Temple's bound by hand for the lowest S level of charges −1, −1, +4 with masses 5, 1, 20

Particles 1, 2 and 3 have charges −1, −1, +4 and masses 5, 1, 20, and move in continuous space. With ħ = 1,
H = p₁²/10 + p₂²/2 + p₃²/40 − 4/r₁ − 4/r₂ + 1/r₁₂,
where r₁ and r₂ are measured from particle 3 and p₃ = −p₁ − p₂.
The S sector has L = 0 and even parity. Its continuum starts at E∞ = −32, the 1s energy of the pair (1, 3), whose reduced mass is 4. Enclose its lowest level E₁ with a single exponential, relative to the binding energy B = E∞ − E₁.

Bounds are rounded outwards (lower ones down, upper ones up). Gaps and the final percentages come from the printed numbers.

Removing the recoil. Particle 3's kinetic energy and a share of particle 1's attraction form a hydrogenic problem, so p₃²/40 − 0.8/r₁ ≥ −20 × 0.8²/2. That leaves an atom with a fixed centre:
H ≥ H′ = p₁²/10 + p₂²/2 − 3.2/r₁ − 4/r₂ + 1/r₁₂ − 6.4

The next level. Removing the positive term 1/r₁₂ lowers the first levels to −40 (1s1s), −34 (1s2s) and −296/9 (1s3s). On 1s1s and 1s2s, r₁₂ has the matrix D ≈ [0.3898, −0.1367; −0.1367, 1.504], and by Cauchy–Schwarz 1/r₁₂ is at least the operator that is D⁻¹ on them and 0 elsewhere (Bazley's projection). Adding D⁻¹ to their energies gives [−37.350, 0.241; 0.241, −33.313], with eigenvalues −37.364 and −33.299. 1s3s and the higher states stay put, so, rounding down, E₂ ≥ −33.3. With no level in between, (H − E₁)(H + 33.3) ≥ 0, which is Temple's E₁ ≥ ⟨H⟩ − σ²/(−33.3 − ⟨H⟩) for a state with ⟨H⟩ < −33.3 and variance σ².

An uncorrelated function. Take φ = exp(−16r₁ − 3r₂), with θᵢ the angle at particle i:
Hφ/φ = −36.725 − 0.85/r₂ + 1/r₁₂ − 2.4 cos θ₃.
Here ⟨1/r₂⟩ = 3, ⟨1/r₁₂⟩ = 19632/6859 and ⟨cos θ₃⟩ = 0, so ⟨H⟩ ≈ −36.72500 − 2.55000 + 2.86222 = −36.41278, which rounds up to −36.4127. Also ⟨1/r₁₂²⟩ ≈ 15.30, ⟨1/r₂²⟩ = 18, ⟨1/(r₂r₁₂)⟩ = 5040/361, ⟨cos² θ₃⟩ = 1/3 and ⟨cos θ₃/r₁₂⟩ = 2304/6859. The covariances of 1/r₂, 1/r₁₂ and cos θ₃ are
[9.000, 5.375, 0; 5.375, 7.108, 0.3359; 0, 0.3359, 0.3333].
Weighted by the coefficients in Hφ/φ, the diagonal gives 6.50 + 7.11 + 1.92 and the cross terms −10.75, so σ² ≈ 4.78. Subtracting 4.78/3.1127 gives −37.949 ≤ E₁ ≤ −36.4127.

A correlated function. Take φ = exp(−16r₁ − 3.2r₂ + 0.15r₁₂):
Hφ/φ = −37.3895 − 0.64/r₂ + 0.82/r₁₂ + 0.48 cos θ₁ + 0.48 cos θ₂ − 2.56 cos θ₃.
Here ⟨1/r₂⟩ ≈ 3.05708, ⟨1/r₁₂⟩ ≈ 2.89891, ⟨cos θ₁⟩ ≈ 0.190557, ⟨cos θ₂⟩ ≈ 0.952784 and ⟨cos θ₃⟩ ≈ −0.00893235, so ⟨H⟩ ≈ −37.389500 − 1.956531 + 2.377106 + 0.091467 + 0.457336 + 0.022867 = −36.397255, which rounds up to −36.3972. The covariances of 1/r₂, 1/r₁₂, cos θ₁, cos θ₂ and cos θ₃ are
[9.41, 5.51, 0.344, −0.219, 0.00206; 5.51, 7.22, −0.0370, −0.185, 0.344; 0.344, −0.0370, 0.324, −0.0116, −0.306; −0.219, −0.185, −0.0116, 0.0174, −0.0137; 0.00206, 0.344, −0.306, −0.0137, 0.333].
Weighted by the coefficients in Hφ/φ, the diagonal gives 3.854 + 4.855 + 0.075 + 0.004 + 2.182 and the cross terms −6.692, so σ² ≈ 4.28. Subtracting 4.28/3.0972 gives −37.780 ≤ E₁ ≤ −36.3972.

For scale, a separate calculation with 111 Hylleraas terms gives −36.44075 ≤ E₁ ≤ −36.44039, whose upper end gives B ≈ 4.44. These are several choices of exp(−αr₁ − βr₂ + γr₁₂), some tuned on a coarse grid:
choice | α, β, γ | E₁ ≤ | σ² | E₁ ≥ | gap/B
hydrogenic | 16, 3.8095…, 0 | −36.064 | 10.761 | −39.958 | 0.88
tuned for ⟨H⟩ at γ = 0 | 16, 3, 0 | −36.4127 | 4.78 | −37.949 | 0.35
tuned for Temple at γ = 0 | 16, 3, 0 | −36.4127 | 4.78 | −37.949 | 0.35
tuned for ⟨H⟩ | 16, 2.8, −0.15 | −36.41748 | 5.9654 | −38.332 | 0.43
tuned for Temple | 16, 3.2, 0.15 | −36.3972 | 4.28 | −37.780 | 0.31
exact cusps | 16, 3.8095…, 5/6 | −36.248 | 10.484 | −39.805 | 0.80

One more term, ψ = (1 + t f) exp(−16r₁ − 3.2r₂ + 0.15r₁₂), with t chosen for the lower bound:
f | t | E₁ ≤ | σ² | E₁ ≥ | gap/B
r₁₂² | −0.23 | −36.3566 | 3.7823 | −37.595 | 0.28
r₁r₂ cos θ₃ | 0.89 | −36.428 | 2.59 | −37.257 | 0.19
r₂² | 0.99 | −36.142 | 3.73 | −37.455 | 0.30
The table leaves out f = r₁₂, (r₁ − r₂)², r₁r₂, r₁, r₂ and (r₁₂ − r₂), each of which removes under 3% of the lower bound's error. For f = r₁r₂ cos θ₃, in Lehmann's form, E₁ ≥ −33.3 + ‖(H + 33.3)ψ‖²/⟨ψ|H + 33.3|ψ⟩ ≈ −33.3 − (13.87 − 3.344t + 1.872t²)/(3.097 + 0.07311t − 0.04241t²), which at t = 0.89 is at least −37.257.

Measured from −36.44039, that function's upper bound is 0.28% of B higher and its lower bound 18% lower, against 80% without repulsion. Bazley's small matrix itself gives E₁ ≥ −37.37, which is 21% lower.